Exact dimer ground states of a spin-½ chain with two dimers and a lone spin per cell

Each cell n ∈ ℤ has spins aₙ, bₙ, cₙ, dₙ and fₙ of length ½ (ħ = 1), in that order. With Tₙ = aₙ + bₙ and Uₙ = cₙ + dₙ,

H = D + λV, D = Σₙ [0.5 Tₙ² + 0.5 Uₙ²], V = Σₙ [dₙ·Tₙ₊₁ + fₙ·Tₙ₊₁ − cₙ·Tₙ].

Singlets on these dimers have energy 0. Bracket the range −λ₋ ≤ λ ≤ λ₊ in which no state is lower.

Bounds are rounded outwards (lower ones down, upper ones up), but values after ≈ are rounded to the nearest. Percentages come from the printed bounds.

If C is a spin, or a sum of spins, outside a dimer of total spin T, and has length at most ℓ, then −r T²/2 ≤ C·T ≤ ℓ T²/2, with r = 1 for ℓ = ½ and ℓ + 1 otherwise, the triplet being the worst case. H ≥ 0 as long as each dimer's term in D pays for its terms in λV.

For λ > 0, the terms of V, grouped by dimer, obey (dₙ₋₁ + fₙ₋₁)·Tₙ − cₙ·Tₙ ≥ −(2 + 1/2) Tₙ²/2, so λ₊ ≥ 2/5. H is also the sum of the translates of

0.5 T₂² + 0.5 U₁² + λ[d₁·T₂ + f₁·T₂ − c₂·T₂],

which on c₁…c₂ first turns negative at |λ| = 0.8420 for total spin 0, 0.5953 for 1 and 1.3021 for 2 (and no sooner for any other), so λ₊ ≥ 0.595.

Any state with ⟨λV⟩ < 0 wins once |λ| > ⟨D⟩/|⟨V⟩|. Trial states that gained little or nothing are left out. As a product state that repeats every cell, couple c₁ + a₂ (spin 1) with d₁ to total spin ½, pointing up, so that, for example, ⟨c₁·d₁⟩ = −1/2, ⟨cᶻ₁⟩ = 1/3 and ⟨dᶻ₁⟩ = −1/6; couple f₁ with b₂ to a singlet, so that ⟨f₁·b₂⟩ = −3/4. Per cell this has ⟨D⟩ = 1 and ⟨V⟩ = −49/36, so λ₊ ≤ 36/49 ≈ 0.7347. The best state of a finite run, with singlets and unpolarized lone spins elsewhere, gives λ₊ ≤ 0.6661 on c₁…d₂ (total spin ½) and 0.6485 on c₁…d₃ (1). Matrix-product states of bond dimension χ give λ₊ ≤ 1.2997/2.0392 ≤ 0.6374 (χ = 4) and 1.2457/1.9712 ≤ 0.632 (χ = 8). Sharing each term among its copies in a cluster, equally or optimally, gives these lower bounds on λ₊:

best cluster tried of each length | equal shares | optimized | short of 0.632 by | time
c₁…c₂ | 0.595 | 0.595 | 5.9% | 0.03 s
a₁…b₂ | 0.414 | 0.603 | 4.6% | 0.03 s
f₁…b₃ | 0.613 | 0.6139 | 2.9% | 0.04 s
f₁…c₃ | 0.519 | 0.617 | 2.4% | 0.07 s
c₁…b₃ | 0.559 | 0.621 | 1.7% | 0.2 s
c₁…c₃ | 0.595 | 0.6229 | 1.4% | 0.8 s
c₁…d₃ | 0.599 | 0.6235 | 1.3% | 3 s

So 0.6235 ≤ λ₊ ≤ 0.632. The lower bound comes from the row c₁…d₃, and the upper from the state with χ = 8, by separate certificates that are not printed.

For λ < 0, the terms of −V, grouped by dimer, obey cₙ·Tₙ − (dₙ₋₁ + fₙ₋₁)·Tₙ ≥ −(1 + 1) Tₙ²/2, so λ₋ ≥ 1/2. H is also the sum of the translates of

0.375 T₂² + 0.125 T₃² + 0.5 U₂² + λ[d₂·T₃ + f₁·T₂ − c₂·T₂],

which on f₁…b₃ first turns negative at |λ| = 0.9254 for total spin 0, 0.8345 for 1, 0.7710 for 2 and 0.7710 for 3 (and no sooner for any other), so λ₋ ≥ 0.771.

As a product state that repeats every cell, couple b₁ + d₁ (spin 1) with c₁ to total spin ½, pointing up, so that, for example, ⟨b₁·c₁⟩ = −1/2, ⟨bᶻ₁⟩ = 1/3 and ⟨cᶻ₁⟩ = −1/6; point a₁, f₁ up. Per cell this has ⟨D⟩ = 7/6 and ⟨V⟩ = 23/18, so λ₋ ≤ 21/23 ≈ 0.9130. Finite runs give λ₋ ≤ 0.8750 on c₁…d₂ (total spin 3/2) and 0.8284 on c₁…d₃ (3). Matrix-product states give λ₋ ≤ 1.3618/1.7264 ≤ 0.7889 (χ = 4) and 1.3115/1.6696 ≤ 0.7856 (χ = 8). Clusters give these lower bounds on λ₋:

best cluster tried of each length | equal shares | optimized | short of 0.7856 by | time
d₁…d₂ | 0.746 | 0.746 | 5.0% | 0.02 s
c₁…d₂ | 0.7409 | 0.758 | 3.5% | 0.03 s
f₁…b₃ | 0.764 | 0.771 | 1.9% | 0.04 s
a₁…d₂ | 0.550 | 0.775 | 1.3% | 0.08 s
f₁…d₃ | 0.692 | 0.7786 | 0.89% | 0.2 s
d₁…d₃ | 0.746 | 0.7786 | 0.89% | 0.8 s
c₁…d₃ | 0.753 | 0.7788 | 0.87% | 3 s

So 0.7788 ≤ λ₋ ≤ 0.7856. The lower bound comes from the row c₁…d₃, and the upper from the state with χ = 8, by separate certificates that are not printed.